Is there a complete gap above band 2 of a hexagonal lattice with space group P3̄m1?

An atom in the infinite continuum has H = −∇² + V with

V = −0.4 cos z + 0.1 [cos(x + z) + cos(y − z) + cos(x − y − z)].

The coordinates are the phases bᵢ·r of the cell's reciprocal basis, so ∇² = ∂x² + ∂x∂y + ∂y² + 0.25∂z², with energies in units of ħ²b₁²/2m. Reciprocal vectors G = (h, j, l) have integer entries, and |G|² = h² + hj + j² + 0.25l². Bound Δ = min E₃(k) − max E₂(k), over the whole Brillouin zone of the primitive cell. Γ is the point k = 0.

Bounds are rounded outwards (lower ones down, upper ones up), and squared distances are rounded up. Percentages and bounds on Δ come from the printed numbers, unless marked “before rounding” or “by slope”.

Term by term V ≥ −(0.4×1 + 0.1×3) = −0.7, and subdividing the cell proves V ≥ v = −0.609.

Symmetry and time reversal leave 1/12 of the zone, a polyhedron with corners A = (0, 0, 1/2), A′ = (0, 0, −1/2), L = (1/2, 0, 1/2), L′ = (1/2, 0, −1/2), H = (1/3, 1/3, 1/2) and H′ = (1/3, 1/3, −1/2), where |k|² ≤ 19/48. Plane waves up to a cutoff give upper bounds. On the rest H(k) ≥ d(G) = (|G| − |k|max)² − 0.609. If every d exceeds 0.7, subtracting Σ V|G⟩⟨G|V/(d − 0.7) over them (Schur) gives a lower matrix, whose levels below 0.7 are lower bounds at every k. Where a coarse search puts the edges, the two matrices give:

G² up to | waves | least d | E₂ at (1/6, 1/6, 0) | E₃ at K = (1/3, 1/3, 0)
2 | 35 | (√2.25 − 0.629)² − 0.609 ≈ 0.1 | ≤ 0.2517, no lower bound | ≤ 0.2025, no lower bound
3.25 | 67 | (√4 − 0.629)² − 0.609 ≈ 1.3 | [0.2487, 0.2501] | [0.1964, 0.2000]
5.25 | 135 | (√6.25 − 0.629)² − 0.609 ≈ 2.9 | [0.2497338, 0.2497360] | [0.198925, 0.198938]

With 135 waves, the symmetry points and corners show that Δ ≤ 0.199 − 0.1827 = 0.0163:

k | levels for V = 0 | lower bands, roughly | E₂ | E₃
Γ | 0, 1/4 (×2) | −0.207 | [0.1827, 0.1828] | [0.3744, 0.3745]
A | 1/16 (×2), 9/16 (×2) | −0.205 | [0.1419, 0.1420] | [0.5601, 0.5602]
M = (1/2, 0, 0) | 1/4 (×2), 1/2 (×4) | 0.009 | [0.0710, 0.0711] | [0.4097, 0.4098]
L | 5/16 (×4) | 0.011 | [0.0742, 0.0743] | [0.3815, 0.3818]
K = (1/3, 1/3, 0) | 1/3 (×3) | 0.091 | [0.0906, 0.0907] | [0.1989, 0.1990]
H | 19/48 (×6) | 0.092 | [0.0923, 0.0924] | [0.2040, 0.2041]

In between, use that H(k) − |k|² is affine in k. Cut the domain into eight cells and freeze the two lowest states of each centre. Their top Ritz value is at least E₂ and convex in k, so the corners prove E₂ ≤ 0.3771:

corners (worst 6 cells) | top Ritz value there
A, L, (1/4, 0, 0), (1/6, 1/6, 0) | 0.1838, 0.3771, 0.2729, 0.2918
(1/4, 0, 0), A′, L′, (1/6, 1/6, 0) | 0.2711, 0.1847, 0.3759, 0.2907
(1/6, 1/6, 0), L, L′, H′ | 0.3618, 0.1587, 0.1202, 0.1895
(1/6, 1/6, 0), A′, L′, H′ | 0.3131, 0.3554, 0.2526, 0.3082
A, L, H, (1/6, 1/6, 0) | 0.3547, 0.2487, 0.3035, 0.3124
(1/6, 1/6, 0), L, H, H′ | 0.3503, 0.1276, 0.1585, 0.2367

For E₃, cut the domain afresh, and in each cell add to the lower matrix a large multiple of the projector on the centre's two lowest states. That has rank two, so the least eigenvalue μ is still at most E₃. For any point c, μ − |k − c|² is concave in k, so its least value at the corners bounds the whole cell. With rounded entries this gives E₃ ≥ 0.1015:

corners (worst 6 cells) | μ there | c | squared distance to c | least difference
(1/6, 1/6, 0), L, H, H′ | 0.2755, 0.3398, 0.1657, 0.1641 | (0.33, 0.33, 0) | 0.0801, 0.1442, 0.0626, 0.0626 | 0.1015
(1/6, 1/6, 0), L, L′, H′ | 0.2753, 0.3037, 0.3588, 0.1502 | (0.38, 0.24, −0.23) | 0.0798, 0.1765, 0.0615, 0.0248 | 0.1254
A, L, L′, (1/6, 1/6, 0) | 0.3546, 0.2344, 0.2339, 0.3445 | (0.37, 0, 0) | 0.1994, 0.0794, 0.0794, 0.0353 | 0.1545
A, L, H, (1/6, 1/6, 0) | 0.5235, 0.1915, 0.1655, 0.3410 | (0.39, 0.22, 0.5) | 0.2863, 0.0363, 0.0097, 0.1272 | 0.1552
(1/6, 1/6, 0), A′, L′, H′ | 0.3393, 0.5342, 0.1994, 0.1629 | (0.38, 0.24, −0.5) | 0.1291, 0.2932, 0.0432, 0.0066 | 0.1562
(1/4, 0, 0), (1/4, 0, −1/2), L′, (1/6, 1/6, 0) | 0.3249, 0.3133, 0.2217, 0.3447 | (0.48, 0, −0.46) | 0.1058, 0.0533, 0.0008, 0.1267 | 0.2180

Conversely, E₂ ≥ 0.25405 at about (0.182, 0.182, 0), found by the bisection below, and E₃ ≤ 0.198938 at K = (1/3, 1/3, 0), so Δ ≤ −0.055112. The slack is the distance to that, as a share of its size. Now bisect the worst cell repeatedly, each half keeping its parent's bound if that is better. Here the corner values and distances aren't rounded. For comparison, the last column uses only that √(E + 0.609) has slope at most 1 in k, with at least as many cells.

cells | max E₂ ≤ | min E₃ ≥ | Δ ≥ | slack | time | Δ ≥, by slope
3 + 3 | 0.8016 | −0.0081 | −0.8097 | 1369% | 58 ms | −1.6022
8 + 8 | 0.3771 | 0.1024 | −0.2747 | 398% | 0.2 s | −1.1887
40 + 40 | 0.3374 | 0.1628 | −0.1746 | 217% | 1.1 s | −0.5879
200 + 200 | 0.2647 | 0.1927 | −0.0720 | 31% | 5.0 s | −0.3296
800 + 800 | 0.25417 | 0.19890 | −0.05527 | 0.29% | 19 s | −0.1824

So −0.05527 ≤ Δ ≤ −0.055112, and the bands overlap. Before rounding, the cutoff's uncertainty in the two levels behind the upper bound makes up 10% of this interval. Discarding the cells whose bounds rule them out puts the maximum within 0.24 of (0.182, 0.182, 0), up to symmetry. The symmetry points and corners alone overestimate Δ by at least 0.1989 − 0.1828 + 0.05511 = 0.07121.

The same proof at other depths gives:

V scaled by | max E₂ | min E₃ | Δ
0.5 | [0.3663, 0.3699] | [0.2871, 0.2923] | [−0.0828, −0.0740]
1 | [0.25405, 0.25417] | [0.19890, 0.198938] | [−0.05527, −0.055112]
1.5 | [0.1239, 0.1377] | [0.0775, 0.0828] | [−0.0602, −0.0411]
2 | [−0.0169, −0.0104] | [−0.0520, −0.0467] | [−0.0416, −0.0298]